Temple's inequality by Wick ordering in two dimensions

(a) A particle in two dimensions has H = −∇² + V with V = x⁴/10 + 4x²y² + 4y² (ħ²/2m = 1). E₀ is its lowest energy. Enclose E₀ from the mean and variance of H in a Gaussian.
(b) As in (a), with V = x⁴/4 + 4x²y² + 4y².
(c) As in (a), with V = 2x⁴ + 4x²y² + 4y².

Bounds are rounded outwards (lower ones down, upper ones up), and energy variances are rounded up. Gaps and percentages come from the rounded numbers as printed.

(a) The ground state is unchanged by every reversal of coordinates that keeps V; let E₁ be the next such level. With V₀ = 4x²/9 + 4y²,
  V − V₀ = (1/10)(x² − 20/9)² + 4x²y² − 40/81
V₀'s first such excited state is the one that grows as x² times its Gaussian, at 2/3 + 2 + 4/3 + 4/3 = 16/3, so E₁ ≥ 16/3 − 40/81 > 24/5 = ρ. If E₁ ≥ ρ, then (H − E₀)(H − ρ) ≥ 0, so a state of mean energy η < ρ and variance σ² gives Temple's bounds η − σ²/(ρ − η) ≤ E₀ ≤ η.

If a Gaussian φ² gives x the variance α, the Wick powers :x²: = x² − α, :x³: = x³ − 3αx and :x⁴: = x⁴ − 6αx² + 3α² are orthogonal, with ⟨(:xⁿ:)²⟩ = n!αⁿ. Mixed powers are their products. In them, the constant term of Hφ/φ is η and the rest gives σ².

Take φ = e^(−x²/2 − 3y²/2), with variances (1/2, 1/6). Then
  Hφ/φ = x⁴/10 + 4x²y² − x² − 5y² + 4
    = (1/10):x⁴: + 4:x²y²: − (1/30):x²: − 3:y²: + 123/40
  σ² = (1/10)²(3/2) + 4²(1/36) + (1/30)²(1/2) + 3²(1/18) ≤ 0.96
with 52% of that from :y²:. So η = 123/40 and E₀ ≥ 123/40 − 0.96/(24/5 − 123/40) = 2317/920 > 2.518.

Take φ = e^(−5x²/8 − 5y²/4), with variances (2/5, 1/5). Then
  Hφ/φ = x⁴/10 + 4x²y² − 25x²/16 − 9y²/4 + 15/4
    = (1/10):x⁴: + 4:x²y²: − (209/400):x²: − (13/20):y²: + 3043/1000
  σ² = (1/10)²(384/625) + 4²(16/625) + (209/400)²(8/25) + (13/20)²(2/25) ≤ 0.537
with 76% of that from :x²y²:. So η = 3043/1000 and E₀ ≥ 3043/1000 − 0.537/(24/5 − 3043/1000) > 2.737.

So 2.737 ≤ E₀ ≤ 3.043, a gap of 10% of the zero-point energy. Numerically (uncertified) E₀ ≈ 2.9874. On the same scale the lower bounds 2.518 and 2.737 miss it by 16% and 8.4%, and the upper bounds 3.075 and 3.043 by 2.9% and 1.9%.

(b) With V₀ = x² + 4y²,
  V − V₀ = (1/4)(x² − 2)² + 4x²y² − 1
V₀'s first such excited state is the one that grows as x² times its Gaussian, at 1 + 2 + 2 + 2 = 7, so E₁ ≥ 7 − 1 = 6 = ρ.

Take φ = e^(−x²/2 − 3y²/2), with variances (1/2, 1/6). Then
  Hφ/φ = x⁴/4 + 4x²y² − x² − 5y² + 4
    = (1/4):x⁴: + 4:x²y²: + (5/12):x²: − 3:y²: + 51/16
  σ² = (1/4)²(3/2) + 4²(1/36) + (5/12)²(1/2) + 3²(1/18) ≤ 1.13
with 44% of that from :y²:. So η = 51/16 and E₀ ≥ 51/16 − 1.13/(6 − 51/16) = 50143/18000 > 2.785.

Take φ = e^(−5x²/8 − 5y²/4), with variances (2/5, 1/5). Then
  Hφ/φ = x⁴/4 + 4x²y² − 25x²/16 − 9y²/4 + 15/4
    = (1/4):x⁴: + 4:x²y²: − (13/80):x²: − (13/20):y²: + 623/200
  σ² = (1/4)²(384/625) + 4²(16/625) + (13/80)²(8/25) + (13/20)²(2/25) ≤ 0.491
with 83% of that from :x²y²:. So η = 623/200 and E₀ ≥ 623/200 − 0.491/(6 − 623/200) > 2.944.

So 2.944 ≤ E₀ ≤ 3.115, a gap of 5.6% of the zero-point energy. Numerically (uncertified) E₀ ≈ 3.0809. On the same scale the lower bounds 2.785 and 2.944 miss it by 9.6% and 4.4%, and the upper bounds 3.188 and 3.115 by 3.5% and 1.1%.

(c) With V₀ = 4x² + 4y²,
  V − V₀ = 2(x² − 1)² + 4x²y² − 2
V₀'s first such excited state is the one that grows as x² times its Gaussian, at 2 + 2 + 4 + 4 = 12, so E₁ ≥ 12 − 2 = 10 = ρ.

Take φ = e^(−x² − y²), with variances (1/4, 1/4). Then
  Hφ/φ = 2x⁴ + 4x²y² − 4x² + 4
    = 2:x⁴: + 4:x²y²: + :y²: + 29/8
  σ² = 2²(3/32) + 4²(1/64) + (1/8) ≤ 0.75
with 50% of that from :x⁴:. So η = 29/8 and E₀ ≥ 29/8 − 0.75/(10 − 29/8) = 477/136 > 3.507.

Take φ = e^(−x² − 7y²/6), with variances (1/4, 3/14). Then
  Hφ/φ = 2x⁴ + 4x²y² − 4x² − 13y²/9 + 13/3
    = 2:x⁴: + 4:x²y²: − (1/7):x²: − (4/9):y²: + 607/168
  σ² = 2²(3/32) + 4²(9/784) + (1/7)²(1/8) + (4/9)²(9/98) ≤ 0.58
with 65% of that from :x⁴:. So η = 607/168 and E₀ ≥ 607/168 − 0.58/(10 − 607/168) > 3.522.

So 3.522 ≤ E₀ ≤ 3.614, a gap of 2.6% of the zero-point energy. Numerically (uncertified) E₀ ≈ 3.5832. On the same scale the lower bounds 3.507 and 3.522 miss it by 2.1% and 1.7%, and the upper bounds 3.625 and 3.614 by 1.2% and 0.86%.